Replacing the long-range repulsion in a 12-dot piece of the triangular lattice by a short-range lower bound

The dots, with one orbital each, lie on a triangular grid:

 1   2
   3   4       5
     6   7   8   9
  10  11
    12

The 19 nearest-neighbour bonds are 1–2–3–4, 6–7–8–9, 10–11–12, 1–3, 2–4, 3–6, 4–6, 4–7, 5–8, 5–9, 6–10, 6–11, 7–11 and 10–12. The Hamiltonian is H = −t Σ hᵢⱼ + U Σ nᵢ↑nᵢ↓ + Σ Vᵢⱼnᵢnⱼ, where hᵢⱼ = Σσ (c†ᵢσ cⱼσ + h.c.) hops along a bond. Here t = 1 and U = 12, so energies are in units of t. The last sum has each pair of dots once. At r spacings apart, Vᵢⱼ is 3/r rounded to 0.01.

E₀ is the lowest energy of this finite extended Hubbard model with four electrons. How much of the repulsion can a short-range model keep, while staying below it as an operator?

Bounds are rounded outwards (lower ones down, upper ones up), and the uniform repulsion W is rounded down. Errors come from the printed numbers.

Up to one-body terms the repulsion is ½Σᵢⱼ Vᵢⱼnᵢnⱼ, with Vᵢᵢ = U. Some of its rows are:
dot 1: 12.00, 3.00, 3.00, 1.73, 0.83, 1.50, 1.13, 0.87, 0.69, 1.13, 1.00, 0.83
dot 2: 3.00, 12.00, 3.00, 3.00, 1.13, 1.73, 1.50, 1.13, 0.87, 1.13, 1.13, 0.87
dot 3: 3.00, 3.00, 12.00, 3.00, 1.00, 3.00, 1.73, 1.13, 0.83, 1.73, 1.50, 1.13
dot 4: 1.73, 3.00, 3.00, 12.00, 1.50, 3.00, 3.00, 1.73, 1.13, 1.50, 1.73, 1.13
dot 5: 0.83, 1.13, 1.00, 1.50, 12.00, 1.13, 1.73, 3.00, 3.00, 0.87, 1.13, 0.83
dot 6: 1.50, 1.73, 3.00, 3.00, 1.13, 12.00, 3.00, 1.50, 1.00, 3.00, 3.00, 1.73

Put xᵢ = nᵢ − ρᵢ, with ρ = (0.44, 0.36, 0.3, 0.27, 0.34, 0.31, 0.23, 0.22, 0.45, 0.33, 0.31, 0.44) rounded from the density of H's numerical ground state, so that Σxᵢ = 0; all eigenvalues below are on such neutral vectors. If V − W is positive semidefinite on them, dropping ½x·(V − W)x can only lower the energy. This is Onsager's argument, and it leaves the repulsion W and a one-body potential. The simpler model's ground state, tried in the full H, also gives an upper bound. A uniform on-site W can be as large as V's least eigenvalue, 7.833, whose charge pattern is (0.19, −0.15, −0.28, 0.39, −0.08, 0.22, −0.63, 0.38, −0.12, −0.15, 0.27, −0.04). With W = 7.83, the dropped term's mean in H's numerical ground state is spread over V's eigenvectors as follows.

eigenvalue v | ⟨x²⟩ along it | ½(v − 7.83)⟨x²⟩
7.833 | 0.2689 | 0.0004
7.930 | 0.3132 | 0.016
8.387 | 0.3077 | 0.086
8.756 | 0.2840 | 0.131
8.789 | 0.3121 | 0.150
8.984 | 0.3812 | 0.220
9.579 | 0.2957 | 0.259
9.884 | 0.2420 | 0.249
11.866 | 0.1626 | 0.328
14.966 | 0.0748 | 0.267
15.785 | 0.0314 | 0.125

A small semidefinite program then chooses, for each of three ranges, a W that is positive semidefinite on neutral vectors and makes that mean nearly least, and V − W ⪰ 0 is checked exactly after rounding. The longest-ranged W is not shown. The table has each entry where some W isn't 0.

dot or pair | V | W on-site | W up to one bond
1 | 12.00 | 8.42 | 10.53
2 | 12.00 | 8.53 | 10.29
3 | 12.00 | 8.32 | 9.76
4 | 12.00 | 7.36 | 9.26
5 | 12.00 | 9.04 | 9.49
6 | 12.00 | 7.06 | 9.37
7 | 12.00 | 6.94 | 9.57
8 | 12.00 | 8.25 | 9.13
9 | 12.00 | 8.87 | 9.93
10 | 12.00 | 8.65 | 10.11
11 | 12.00 | 8.34 | 9.88
12 | 12.00 | 8.41 | 10.57
1–2 | 3.00 | 0 | 1.54
1–3 | 3.00 | 0 | 1.36
2–3 | 3.00 | 0 | 1.27
2–4 | 3.00 | 0 | 0.95
3–4 | 3.00 | 0 | 0.85
3–6 | 3.00 | 0 | 0.91
4–6 | 3.00 | 0 | 0.73
4–7 | 3.00 | 0 | 0.88
5–8 | 3.00 | 0 | 0.52
5–9 | 3.00 | 0 | 0.82
6–7 | 3.00 | 0 | 0.70
6–10 | 3.00 | 0 | 0.97
6–11 | 3.00 | 0 | 0.82
7–8 | 3.00 | 0 | 0.92
7–11 | 3.00 | 0 | 0.94
8–9 | 3.00 | 0 | 0.71
10–11 | 3.00 | 0 | 1.30
10–12 | 3.00 | 0 | 1.55
11–12 | 3.00 | 0 | 1.44

Each interacting model's energy is certified by Cholesky factorization in every spin sector, in about 2.8 s. The best determinant found, with Sᶻ = 1, gives −1.030, which is 0.568 above the last row's upper bound. Errors are measured from that bound, as shares of this correlation energy.

W | largest eigenvalue of V − W | dropped term's mean in H's state | Σ⟨nᵢ↑nᵢ↓⟩ in the simpler model | E₀ ≥ | E₀ ≤ | lower bound's error
none (Hartree) | 15.79 | 12.297 | 0.47 | −15.941 | 3.678 | 2525%
uniform on-site | 7.96 | 1.831 | 0.05 | −3.553 | −1.429 | 344%
on-site | 7.31 | 1.308 | 0.05 | −3.037 | −1.415 | 253%
up to one bond | 4.13 | 0.365 | 0.04 | −1.977 | −1.582 | 67%
up to two bonds | 2.10 | 0.144 | 0.04 | −1.746 | −1.595 | 26%
all of V | 0.00 | 0.000 | 0.04 | −1.599 | −1.598 | –

Cutting V off in the fluctuations x, while keeping the one-body potential, isn't safe. Taking U alone or U and the bonds' Vᵢⱼ as W leaves least eigenvalues of −4.17 and −4.34 in V − W, and gives energies of about 1.989 and −1.481, both above E₀.